Free energy of a lattice gas with plaquette interactions

Each site of the infinite square lattice is empty (0) or occupied (1). Every 2×2 block has Boltzmann weight 1 with no particle, just a pair along y, three particles or four particles; 2 with one particle or just a pair along x; and is otherwise forbidden. Bound κ = lim Z^(1/N), where Z sums these weights on a rectangle of N sites with free boundaries. The free energy per site is −kT ln κ.

Bounds are rounded outwards (lower ones down, upper ones up), and the gaps between them come from the printed numbers.

Let λₙ and μₙ be the growth factors of Z per row on an open strip and on a cylinder, with rows of n sites along x. Building Z column by column instead uses a matrix S that is symmetric, because the weights are mirror symmetric. Rayleigh's principle for S, with half of a strip as trial vector, gives κ^(n−m) ≥ λₙ/λₘ for odd m < n, and tr Sⁿ gives κⁿ ≤ μₙ for even n (Calkin–Wilf).

Each growth factor is the top eigenvalue of a transfer matrix T. Rows equivalent under spatial symmetry form one class. Entry (i, j) sums the weights of all rows of class j that can follow one of class i. Rows that are forbidden, or that nothing can follow, are left out.

Strip of 1, on 0, 1: T = [1 1; 1 1], so λ₁ = 2.
Strip of 2, on 00, 01, 11: T = [1 4 2; 2 1 1; 2 2 1] has the characteristic factor x³ − 3x² − 11x − 3, so λ₂ ≈ 5.2182.
Cylinder of 2, joined both ways round, on 00, 01, 11: T = [1 8 4; 4 1 1; 4 2 1] has the characteristic factor x³ − 3x² − 47x − 15, so μ₂ ≈ 8.6404.
Strip of 3, on 000, 001, 010, 011, 101, 111: T = [1 4 4 8 4 4; 2 5 0 2 2 2; 4 0 1 2 0 1; 4 2 1 2 0 1; 4 4 0 0 1 1; 4 4 1 2 1 1] maps (48, 29, 21, 25, 26, 31) to (676, 405, 294, 352, 365, 436), so 405/29 ≤ λ₃ ≤ 676/48. Numerically, λ₃ ≈ 14.044.
Cylinder of 3, on 000, 001, 011, 111: T = [1 12 24 8; 4 1 4 2; 8 4 1 1; 8 6 3 1] maps (49, 17, 24, 28) to (1053, 365, 512, 594), so 594/28 ≤ μ₃ ≤ 1053/49. Numerically, μ₃ ≈ 21.403.
Strip of 4, on 0000, 0001, 0010, 0011, 0101, 0110, 0111, 1001, 1011, 1111: T = [1 4 8 8 16 8 16 4 16 8; 2 5 8 10 4 0 4 2 8 4; 4 8 1 1 2 2 4 0 2 2; 4 10 1 1 2 2 4 4 2 2; 8 4 2 2 1 0 1 0 1 1; 8 0 4 4 0 1 2 0 0 1; 8 4 4 4 1 1 2 0 1 1; 4 4 0 8 0 0 0 1 4 2; 8 8 2 2 1 0 1 2 1 1; 8 8 4 4 2 1 2 2 2 1] maps (47, 27, 18, 21, 17, 16, 20, 16, 21, 25) to (1787, 1031, 681, 799, 645, 613, 759, 614, 785, 937), so 785/21 ≤ λ₄ ≤ 614/16. Numerically, λ₄ ≈ 37.941.
Cylinder of 4, on 0000, 0001, 0011, 0101, 0111, 1111: T = [1 16 32 32 64 16; 4 17 4 4 12 4; 8 4 9 0 4 2; 16 8 0 1 2 1; 16 12 4 1 2 1; 16 16 8 2 4 1] maps (54, 17, 13, 19, 21, 24) to (3078, 981, 749, 1085, 1205, 1386), so 3078/54 ≤ μ₄ ≤ 1386/24. Numerically, μ₄ ≈ 57.310.

Each eigenvalue lies between a Rayleigh quotient and the largest ratio (Tv)ᵢ/vᵢ of a positive vector (Collatz–Wielandt), and what follows uses those enclosures unrounded, or the exact values. The table skips some odd n, takes the best m, and gives the least gap so far in ln κ over the estimated entropy, Δ ≈ 0.46 per site.
n | m | κ ≥ | κ ≤ | gap/Δ | time
2 | 1 | 2.6090 | 2.9395 | 26% | <0.01 s
3 | 1 | 2.6499 | – | 23% | <0.01 s
4 | 3 | 2.7015 | 2.7515 | 4.0% | <0.01 s
5 | 3 | 2.7041 | – | 3.8% | <0.01 s
6 | 5 | 2.7079 | 2.7243 | 1.3% | <0.01 s
8 | 7 | 2.7090 | 2.7162 | 0.58% | <0.01 s
10 | 9 | 2.7093 | 2.7129 | 0.29% | 0.03 s
12 | 11 | 2.7093 | 2.7113 | 0.16% | 0.05 s
14 | 13 | 2.7094 | 2.7105 | 0.088% | 0.2 s
16 | 15 | 2.70943 | 2.71004 | 0.049% | 0.9 s

The trial vector may also weight the states 0, 1 along each side of the strip: (4, 3) lifts √(λ₃/λ₁) from 2.6499 to 2.6808, and (4, 3) lifts √(λ₅/λ₃) from 2.7041 to 2.7057. Strips and cylinders with rows along y give 2.7065 ≤ κ ≤ 2.7119 up to n = 10.

Altogether 0.99673 ≤ ln κ ≤ 0.99697. With all weights raised to the powers 1 ∓ 0.05, μ₁₆ gives κ ≤ 2.63897 and κ ≤ 2.78488. As ln κ is convex in that power, chords to κ ≥ 2.70943 bound its slope, the mean log weight per site: 0.526 ≤ ⟨ln w⟩ ≤ 0.550. So the entropy has 0.446 ≤ ln κ − ⟨ln w⟩ ≤ 0.471.